N-representability conditions along a potential curve: starting from 6 electrons in 6 orbitals of the molecule [NH2][GaH][Cl] with its Ga–H6 bond stretched to 1.80 Å

We compare three geometries.
A. The molecule ClGaH₃N (SMILES [NH2][GaH][Cl]), with its Ga–H6 bond stretched from 1.54 to 1.80 Å. Bond lengths in Å: Ga–Cl 2.07.
B. The molecule ClGaH₃N, with its Ga–H6 bond stretched from 1.54 to 2.60 Å. Bond lengths in Å: Ga–Cl 2.07.
C. The molecule ClGaH₃N, with its Ga–H6 bond stretched from 1.54 to 3.90 Å. Bond lengths in Å: Ga–Cl 2.07.

We keep 6 electrons in 6 localized RHF/def2-SVP orbitals, and freeze the other 52. Filled in the mean field: 1 = σ(Ga–Cl), 2 = σ(Ga–H6), 3 = p(N). Empty: 4 = p(Ga), 5 = σ*(Ga–H6), 6 = σ*(Ga–Cl).

H = Σ h_pq E_pq + ½ Σ (pq|rs)(E_pq E_rs − δ_qr E_ps), where E_pq = a_p†a_q + b_p†b_q, and a and b annihilate up and down electrons. Our bounds are for this finite model, defined by these rounded integrals, with h_pq = h_qp, (pq|rs) = (qp|rs) = (rs|pq) and all others zero. Repulsion integrals under 12 were replaced by their mean field. All energies are in millihartree. H leaves out the nuclear repulsion and the frozen electrons' energy, which change with the geometry, so only the gaps can be compared between geometries. Each integral is given at A/B/C.
h11 = −2246/−2194/−2142, h22 = −1795/−1495/−1246, h33 = −1759/−1730/−1699, h44 = −1447/−1389/−1334, h55 = −1425/−1431/−1384, h66 = −1338/−1285/−1238, h12 = −52/−47/−49, h15 = −8/13/14, h16 = −16/−7/18, h25 = −55/−112/−167, h26 = −28/−25/−6, h34 = 29/38/68, h56 = −81/−40/−49
(11|11) = 618/611/605, (11|22) = 217/189/163, (11|33) = 193/193/193, (11|44) = 273/274/274, (11|55) = 247/238/245, (11|66) = 367/373/363, (22|22) = 503/407/336, (22|33) = 192/169/145, (22|44) = 266/226/188, (22|55) = 452/370/287, (22|66) = 265/224/190, (33|33) = 580/581/581, (33|44) = 281/281/282, (33|55) = 220/216/227, (33|66) = 229/226/227, (44|44) = 308/308/308, (44|55) = 278/260/248, (44|66) = 272/272/269, (55|55) = 440/372/301, (55|66) = 277/258/248, (66|66) = 310/311/303
(15|15) = 0/16/26, (16|16) = 55/58/54, (24|24) = 22/17/16, (25|25) = 116/118/122, (26|26) = 21/17/19, (34|34) = 46/46/47, (45|45) = 27/28/32, (46|46) = 16/17/16, (56|56) = 29/32/41
(11|15) = −36/−49/−65, (11|16) = −68/−65/−57, (11|25) = 39/51/66, (11|26) = 32/30/23, (11|34) = 19/20/20, (11|56) = 52/67/90, (22|15) = 28/25/23, (22|16) = 26/19/0, (22|25) = −79/−68/−71, (22|34) = 20/15/0, (22|56) = 0/−25/−38, (33|15) = 0/0/12, (33|16) = 15/17/19, (33|25) = 29/39/53, (33|26) = −18/−17/−20, (33|34) = −107/−107/−108, (33|56) = −35/−29/−14, (44|12) = 0/0/16, (44|16) = 21/22/23, (44|25) = 39/56/73, (55|15) = 24/21/14, (55|16) = 23/18/0, (55|25) = −67/−34/0, (55|34) = 15/0/0, (55|56) = 0/−18/−18, (66|15) = 0/0/−14, (66|25) = 36/51/63, (66|34) = 0/12/13, (66|56) = 15/19/25
(12|25) = 13/15/18, (14|45) = 0/0/12, (15|16) = 19/26/33, (15|56) = 0/0/−16, (16|56) = 0/0/−12, (24|45) = 23/21/22, (25|26) = 0/0/−27, (25|56) = 0/13/19, (26|56) = 21/19/15

We want one set of conditions that bounds the energy E of the lowest singlet well at all three geometries. Which are needed where? The variational 2-RDM (two-electron reduced density matrix) lower bound, or bootstrap, is a semidefinite program. Its unknowns are the one- and two-body moments (expectation values), and it minimizes ⟨H⟩ under conditions that the true state meets. The moments that it finds, the minimizer, need not be those of any state. They can be taken real, and averaged over spin rotations and the changes of orbitals' signs that leave H unchanged. We start with the sum rules ⟨N⟩ = 6, ⟨E_pq N⟩ = 6⟨E_pq⟩ and ⟨S²⟩ = 0, and with ⟨O†O⟩ ≥ 0 for every O that removes two electrons (the P condition), adds two (Q) or moves one (G). At each step we try further conditions, going on to larger ones, up to a limit, if none gains much. We shortlist them by their results, and from that list keep the cheapest that lowers the largest gap at least half as much as the best.

For orbital 1, say, α1 = a1†a1, β1 = b1†b1, α1′ = 1 − α1, n1 = E11, and m1 = 2 − n1. Numbers are computed in floating point unless they are called proved. Proved bounds are rounded outwards. Unproved energies and gains can be off by 1 in their last digit, as we round them so that they add up. Working uses the printed numbers, an expectation value given without working uses the unrounded moments, and a 0 may be a small number rounded.

The upper bounds come from trial states. Their main configurations are given as the number of electrons in each orbital, with their weights rounded down.
At A, the lowest singlet eigenvector is at −7511.116, with 222000 97.8%, 202020 1.5%, 220200 0.28%, 022002 0.10%, 221100 0.05%, 202200 0.03%.
At B, the lowest singlet eigenvector is at −7071.177, with 222000 93.1%, 202020 6.0%, 220200 0.26%, 212010 0.13%, 022002 0.11%, 022011 0.06%.
At C, the lowest singlet eigenvector is at −6710.262, with 222000 81.9%, 202020 14.4%, 212010 1.7%, 202011 0.86%, 220200 0.25%, 112020 0.18%.

Step 1. P, Q and G leave gaps of 0.931, 1.202 and 1.564.

We look at A. We show a few of the moments, rounded, in units of 10⁻⁵. We mostly pick ones that differ a lot from the trial state's, or that a test below depends on.
moment | meaning | trial state | minimizer
m1n4 | holes in σ(Ga–Cl) times electrons in p(Ga) | 3 | 625
m2m3 | holes in σ(Ga–H6) times holes in p(N) | 25 | 1152
m2n4 | holes in σ(Ga–H6) times electrons in p(Ga) | 159 | 1478
m3n4 | holes in p(N) times electrons in p(Ga) | 1215 | 1594
n4n5 | electrons in p(Ga) times electrons in σ*(Ga–H6) | 25 | 1330
E43² | a pair from p(N) to p(Ga) | −10718 | −12136
E61² | a pair from σ(Ga–Cl) to σ*(Ga–Cl) | −6565 | −7524
Against the trial state, the minimizer changes the terms of H that move no electrons by +1.50. Among the others, it saves most on moving a pair from p(N) to p(Ga) (−0.65), then a pair from σ(Ga–Cl) to σ*(Ga–Cl) (−0.53), then an electron from σ*(Ga–H6) to σ*(Ga–Cl) (−0.29).
With K = n4 + n5 + n6 electrons excited, ⟨K(K − 1)⟩/⟨K⟩ would be 1 for double excitations alone. It is 1.00 in the trial state and 1.86 in the minimizer, whose excitations come in larger bunches.

To find the numbered tests, we scan thousands of simple inequalities at the minimizer, and pick a few that it breaks, favouring short ones with a large estimated gain.

(1) X = α1′ + β3′ − β4 takes integer values, so X(X − 1) ≥ 0.
⟨½X(X − 1)⟩ = ⟨β4 + α1′β3′ − α1′β4 − β3′β4⟩ = 465 + 83 − 156 − 420 = −28, which is impossible. The trial state gives 33. Mixing in 28/61 ≈ 46% of the trial state would repair it, so alone it can close at most that much of the gap.

We look at B. The unit is now 10⁻⁴.
moment | meaning | trial state | minimizer
m2m3 | holes in σ(Ga–H6) times holes in p(N) | 16 | 155
m2n4 | holes in σ(Ga–H6) times electrons in p(Ga) | 23 | 172
m3n6 | holes in p(N) times electrons in σ*(Ga–Cl) | 0 | 68
E43 | an electron from p(N) to p(Ga) | 369 | 424
E43² | a pair from p(N) to p(Ga) | −1079 | −1237
Against the trial state, the minimizer changes the terms of H that move no electrons by +2.31. Among the others, it saves most on moving an electron from p(N) to p(Ga) (−0.74), then a pair from p(N) to p(Ga) (−0.73), then a pair from σ(Ga–Cl) to σ*(Ga–Cl) (−0.50).
⟨K(K − 1)⟩/⟨K⟩ is 1.30, against 1.01 in the trial state.

Erdahl's T1 condition is ⟨O†O + OO†⟩ ≥ 0 for any sum O of products of three annihilators. The three-body terms cancel.
(2) This tests the amplitude for moving a pair from p(N) to p(Ga) with the T1 operators u = a3b3a6, v = a3b3a5 and w = a4b4a6, writing (u,v) for ⟨u†v + vu†⟩.
(u,u) = ⟨α3β3α6 + α3′β3′α6′⟩ = ⟨α6 + α3′β3′ − α3′α6 − β3′α6⟩ = 22 + 40 − 16 − 18 = 28
(v,v) = ⟨α3β3α5 + α3′β3′α5′⟩ = ⟨α5 + α3′β3′ − α3′α5 − β3′α5⟩ = 643 + 40 − 35 − 31 = 617
(w,w) = ⟨α4β4α6 + α4′β4′α6′⟩ = ⟨1 − α4 − β4 − α6 + α4β4 + α4α6 + β4α6⟩ = 10000 − 55 − 55 − 22 + 44 + 20 + 20 = 9952
(u,v) = ⟨a6†a5 − a6†a5α3′ − a6†a5β3′⟩ = 18 − (−13) − (−14) = 45
(u,w) = ⟨a4†b4†b3a3⟩ = −618
(v,w) = 0
For O = 16u − v + w, (O,O) = 256(28) + 617 + 9952 − 32(45) + 32(−618) − 2(0) = −3479, which is impossible. The trial state gives 4619. So alone it can close at most 3479/8098 ≈ 43% of the gap.

We look at C.
moment | meaning | trial state | minimizer
m1n4 | holes in σ(Ga–Cl) times electrons in p(Ga) | 2 | 123
m2m3 | holes in σ(Ga–H6) times holes in p(N) | 28 | 210
m2n4 | holes in σ(Ga–H6) times electrons in p(Ga) | 34 | 221
n4n5 | electrons in p(Ga) times electrons in σ*(Ga–H6) | 28 | 218
E43² | a pair from p(N) to p(Ga) | −1127 | −1396
Against the trial state, the minimizer changes the terms of H that move no electrons by +2.75. Among the others, it saves most on moving a pair from p(N) to p(Ga) (−1.27), then a pair from σ(Ga–Cl) to σ*(Ga–Cl) (−0.50), then an electron from p(N) to p(Ga) (−0.41).
⟨K(K − 1)⟩/⟨K⟩ is 1.15, against 0.97 in the trial state.

(3) This tests the amplitude for moving a pair from p(N) to p(Ga) with the T1 operators u = a1a4b4, v = a1a3b3 and w = a2a4b4.
(u,u) = ⟨α1α4β4 + α1′α4′β4′⟩ = ⟨α1′ − α1′α4 − α1′β4 + α4β4⟩ = 45 − 31 − 31 + 58 = 41
(v,v) = ⟨α1α3β3 + α1′α3′β3′⟩ = ⟨1 − α1′ − α3′ − β3′ + α1′α3′ + α1′β3′ + α3′β3′⟩ = 10000 − 45 − 61 − 61 + 28 + 28 + 50 = 9939
(w,w) = ⟨α2α4β4 + α2′α4′β4′⟩ = ⟨α2′ − α2′α4 − α2′β4 + α4β4⟩ = 1662 − 56 − 55 + 58 = 1609
(u,v) = ⟨a4†b4†b3a3⟩ = −698
(u,w) = ⟨−a2†a1 + a2†a1α4 + a2†a1β4⟩ = −143 + (−5) + (−6) = −154
(v,w) = 0
For O = 13u + v + w, (O,O) = 169(41) + 9939 + 1609 + 26(−698) + 26(−154) + 2(0) = −3675, which is impossible. The trial state gives 5116. So alone it can close at most 3675/8791 ≈ 42% of the gap.

(4) X = α1′ + α2′ + β4 − β3′ − α4 takes integer values, so X(X − 1) ≥ 0.
⟨½X(X − 1)⟩ = ⟨β3′ + α4 + α1′α2′ − α1′β3′ − α1′α4 + α1′β4 − α2′β3′ − α2′α4 + α2′β4 + β3′α4 − β3′β4 − α4β4⟩ = −9, which is impossible. The trial state gives 32. So alone it can close at most 9/41 ≈ 22% of the gap.

T2 is like T1, but for products of a creator followed by two annihilators. T2′ extends T2 by letting each of its two squares add its own single annihilators, on any of the same orbitals, to O. Braces limit O to some orbitals. Three sets in braces give the orbitals for each of O's three factors. Doublet or quartet limits O to that spin. We can ask that a few orbitals have a positive reduced density matrix, with only the electron numbers and spins that the other orbitals can complete. Its higher moments are new unknowns, shared with any other condition on those orbitals.
A condition's cost is its number of Lagrange multipliers: one for an equation or inequality, and r(r + 1)/2 for each spin block with r rows, which makes 2034 for P, Q and G. Its gain is the rise in the bound when we add it and solve again.
To search for good orbitals for a type of condition, we estimate the gains of many choices at one geometry, solve with up to three of the most promising, and list the best at that geometry. Other candidates may just take the orbitals of a numbered test. In all we solve with 28 conditions, and list 15.
condition | cost | gain at A | gain at B | gain at C | largest gap
(1) alone | 1 | 0.015 | 0.018 | 0.000 | 1.564
(2) alone | 1 | 0.002 | 0.069 | 0.000 | 1.564
(3) alone | 1 | 0.007 | 0.000 | 0.088 | 1.476
(4) alone | 1 | 0.000 | 0.000 | 0.025 | 1.539
(3) with any coefficients | 6 | 0.020 | 0.000 | 0.098 | 1.466
T1 on {3,4}{3,4}{5,6} | 39 | 0.085 | 0.098 | 0.098 | 1.466
quartet T2 on {3,4}†{3,5,6}{4,5,6} | 78 | 0.138 | 0.182 | 0.105 | 1.459
T2′ on {5,6} | 81 | 0.002 | 0.001 | 0.001 | 1.563
density matrix of {1,3,4} | 105 | 0.106 | 0.036 | 0.213 | 1.351
density matrix of {3,4,5} | 105 | 0.248 | 0.250 | 0.353 | 1.211
T2 on {1,3,4} | 423 | 0.060 | 0.015 | 0.131 | 1.433
doublet T1 on {2,4}{3,4,5}{2,3,5,6} | 435 | 0.380 | 0.404 | 0.297 | 1.267
quartet T2 on {2,3,4,5}†{1,3,4,5}{2,3,4,5} | 820 | 0.304 | 0.467 | 0.276 | 1.288
density matrix of {1,2,3,4} | 860 | 0.607 | 0.604 | 0.747 | 0.817
T1 on {1,2,4,5,6} | 875 | 0.480 | 0.558 | 0.732 | 0.832
We keep the density matrix of {1,2,3,4}, and the gaps become 0.324, 0.598 and 0.817.

Step 2. The largest gap is at C. The unit is now 10⁻⁵.
moment | meaning | trial state | minimizer
n4 | electrons in p(Ga) | 739 | 1115
m1n4 | holes in σ(Ga–Cl) times electrons in p(Ga) | 22 | 526
m3n4 | holes in p(N) times electrons in p(Ga) | 1349 | 1828
E52 | an electron from σ(Ga–H6) to σ*(Ga–H6) | 9792 | 9877
E41E45 | electrons from σ(Ga–Cl) to p(Ga) and from σ*(Ga–H6) to p(Ga) | −458 | −1912

(5) This tests the amplitude for moving two electrons from σ(Ga–Cl) and σ*(Ga–H6) to p(Ga) with the T1 operators u = a3a4b4, v = a1a3b5 and w = b1a3a5.
(u,u) = ⟨α3α4β4 + α3′α4′β4′⟩ = ⟨α3′ − α3′α4 − α3′β4 + α4β4⟩ = 489 − 486 − 428 + 493 = 68
(v,v) = ⟨α1α3β5 + α1′α3′β5′⟩ = ⟨β5 + α1′α3′ − α1′β5 − α3′β5⟩ = 16348 + 79 − 274 − 126 = 16027
(w,w) = ⟨β1α3α5 + β1′α3′α5′⟩ = ⟨α5 + β1′α3′ − β1′α5 − α3′α5⟩ = 16348 + 79 − 274 − 157 = 15996
(u,v) = ⟨−a4†b4†b5a1⟩ = 956
(u,w) = ⟨a4†b4†b1a5⟩ = −956
(v,w) = ⟨−a1†b5†b1a5⟩ = −20
For O = 18u − v + w, (O,O) = 324(68) + 16027 + 15996 − 36(956) + 36(−956) − 2(−20) = −14737, which is impossible. The trial state gives 20274.

We solve with 16 conditions, and list 8.
condition | cost | gain at A | gain at B | gain at C | largest gap
T1 on {3}{1,4}{4,5} | 34 | 0.016 | 0.001 | 0.036 | 0.781
T2 on {1,2} | 39 | 0.000 | 0.000 | 0.000 | 0.817
T2′ on {1,2} | 81 | 0.000 | 0.000 | 0.000 | 0.817
T1 on {1,3,4,5} | 220 | 0.016 | 0.002 | 0.070 | 0.747
doublet T1 on {1,5}{2,4,6}{1,2,4,5,6} | 465 | 0.134 | 0.184 | 0.173 | 0.644
T1 on {1,3,5}{2,3,6}{1,2,5,6} | 721 | 0.123 | 0.181 | 0.212 | 0.605
T1 on {1,2,6}{2,4,5}{1,4,5,6} | 721 | 0.126 | 0.190 | 0.308 | 0.509
quartet T2 on {1,2,4,5}†{1,4,5,6}{2,4,5,6} | 820 | 0.120 | 0.161 | 0.287 | 0.530
We keep doublet T1 on {1,5}{2,4,6}{1,2,4,5,6}, and the gaps become 0.190, 0.414 and 0.644.

Step 3. The largest gap is at C.
moment | meaning | trial state | minimizer
n4 | electrons in p(Ga) | 739 | 1060
m1n4 | holes in σ(Ga–Cl) times electrons in p(Ga) | 22 | 409
m3n4 | holes in p(N) times electrons in p(Ga) | 1349 | 1763
E43² | a pair from p(N) to p(Ga) | −11269 | −11961
E41E46 | electrons from σ(Ga–Cl) to p(Ga) and from σ*(Ga–Cl) to p(Ga) | 74 | 284

(6) This tests the amplitude for moving two electrons from σ(Ga–Cl) and σ*(Ga–Cl) to p(Ga) with the T1 operators u = a3a4b4, v = a1a3b6 and w = b1a3a6.
(u,u) = ⟨α3α4β4 + α3′α4′β4′⟩ = ⟨α3′ − α3′α4 − α3′β4 + α4β4⟩ = 479 − 469 − 412 + 468 = 66
(v,v) = ⟨α1α3β6 + α1′α3′β6′⟩ = ⟨β6 + α1′α3′ − α1′β6 − α3′β6⟩ = 678 + 66 − 201 − 47 = 496
(w,w) = ⟨β1α3α6 + β1′α3′α6′⟩ = ⟨α6 + β1′α3′ − β1′α6 − α3′α6⟩ = 678 + 66 − 201 − 53 = 490
(u,v) = ⟨−a4†b4†b6a1⟩ = −142
(u,w) = ⟨a4†b4†b1a6⟩ = 142
(v,w) = ⟨−a1†b6†b1a6⟩ = −3
For O = 4u + v − w, (O,O) = 16(66) + 496 + 490 + 8(−142) − 8(142) − 2(−3) = −224, which is impossible. The trial state gives 592.

We solve with 25 conditions, and list 11.
condition | cost | gain at A | gain at B | gain at C | largest gap
density matrix of {1,5,6} | 105 | 0.062 | 0.010 | 0.074 | 0.570
T1 on {1,3,4,6} | 220 | 0.002 | 0.003 | 0.006 | 0.638
T2 on {3,4,5} | 423 | 0.003 | 0.022 | 0.000 | 0.644
T2 on {1,5,6} | 423 | 0.021 | 0.002 | 0.011 | 0.633
doublet T1 on {1,2,4}{1,2,4,5}{2,4,5,6} | 630 | 0.037 | 0.034 | 0.156 | 0.488
quartet T2 on {1,2,4,6}†{1,4,5,6}{2,4,5,6} | 820 | 0.086 | 0.053 | 0.155 | 0.489
density matrix of {1,3,4,6} | 860 | 0.048 | 0.025 | 0.116 | 0.528
density matrix of {1,2,4,5} | 860 | 0.113 | 0.268 | 0.297 | 0.347
quartet T2 on {1,2,3,4,5,6}†{1,4,5,6}{2,4,5,6} | 1830 | 0.128 | 0.101 | 0.308 | 0.336
T2 on {1,2,5,6} | 2380 | 0.095 | 0.042 | 0.183 | 0.461
all of T1 | 2695 | 0.108 | 0.153 | 0.318 | 0.326
We keep the density matrix of {1,2,4,5}, and the gaps become 0.077, 0.146 and 0.347.

Step 4. The largest gap is at C.
moment | meaning | trial state | minimizer
n4 | electrons in p(Ga) | 739 | 902
m3n4 | holes in p(N) times electrons in p(Ga) | 1349 | 1520
n4n6 | electrons in p(Ga) times electrons in σ*(Ga–Cl) | 14 | 219
E43² | a pair from p(N) to p(Ga) | −11269 | −11690
E52n4 | an electron from σ(Ga–H6) to σ*(Ga–H6), times electrons in p(Ga) | 52 | −59

(7) This tests the amplitude for moving an electron from σ(Ga–H6) to σ*(Ga–H6) with the T1 operators u = a3a4b5, v = b2a3a4 and w = a2b3a4.
(u,u) = ⟨α3α4β5 + α3′α4′β5′⟩ = ⟨α3′ − α3′α4 − α3′β5 + α4β5⟩ = 413 − 406 − 98 + 93 = 2
(v,v) = ⟨β2α3α4 + β2′α3′α4′⟩ = ⟨α4 + β2′α3′ − β2′α4 − α3′α4⟩ = 451 + 109 − 137 − 406 = 17
(w,w) = ⟨α2β3α4 + α2′β3′α4′⟩ = ⟨α4 + α2′β3′ − α2′α4 − β3′α4⟩ = 451 + 109 − 145 − 353 = 62
(u,v) = ⟨−b5†b2α3′ + b5†b2α4⟩ = −(−2) + (−26) = −24
(u,w) = ⟨−a3†b5†b3a2⟩ = −1
(v,w) = ⟨−a2†b3†b2a3⟩ = −6
For O = 5u + 4v + w, (O,O) = 25(2) + 16(17) + 62 + 40(−24) + 10(−1) + 8(−6) = −634, which is impossible. The trial state gives 43.

We solve with 10 conditions, and list 7.
condition | cost | gain at A | gain at B | gain at C | largest gap
(7) alone | 1 | 0.000 | 0.000 | 0.014 | 0.333
(7) with any coefficients | 6 | 0.000 | 0.000 | 0.014 | 0.333
density matrix of {1,2,5,6} | 860 | 0.024 | 0.058 | 0.224 | 0.123
quartet T2 on {1,2,5,6}†{1,3,4,5,6}{2,3,4,5,6} | 1830 | 0.035 | 0.064 | 0.150 | 0.197
T2 on {1,2,5,6} | 2380 | 0.015 | 0.029 | 0.144 | 0.203
doublet T1 | 2485 | 0.025 | 0.062 | 0.152 | 0.195
all of T1 | 2695 | 0.026 | 0.062 | 0.154 | 0.193
We keep the density matrix of {1,2,5,6}, and the gaps become 0.053, 0.088 and 0.123.

The non-parallelity error, the largest gap less the smallest, has gone from 0.633 to 0.070. For comparison, P, Q and G would leave 0.166, 0.366 and 0.538 with all of T1 at a cost of 2695, or 0.009, 0.018 and 0.055 with all of T2′ at a cost of 30201.

For the conditions that we kept, the Lagrange multipliers write H as a constant plus terms with nonnegative expectation values (a sum-of-squares certificate, too long to print). Rounding them and the trial states, checking in exact arithmetic and rounding the result outwards proves −7511.170 ≤ E(A) ≤ −7511.116, −7071.266 ≤ E(B) ≤ −7071.177 and −6710.385 ≤ E(C) ≤ −6710.261.
Evaluating the certificate in the trial state shows where the remaining gap at C is, rounded so as to add up: 0.002 in P, 0.001 in Q, 0.098 in G, 0.011 in the density matrix of {1,2,3,4}, 0.004 in the density matrix of {1,2,4,5} and 0.007 in the density matrix of {1,2,5,6}. The other condition has under 0.001.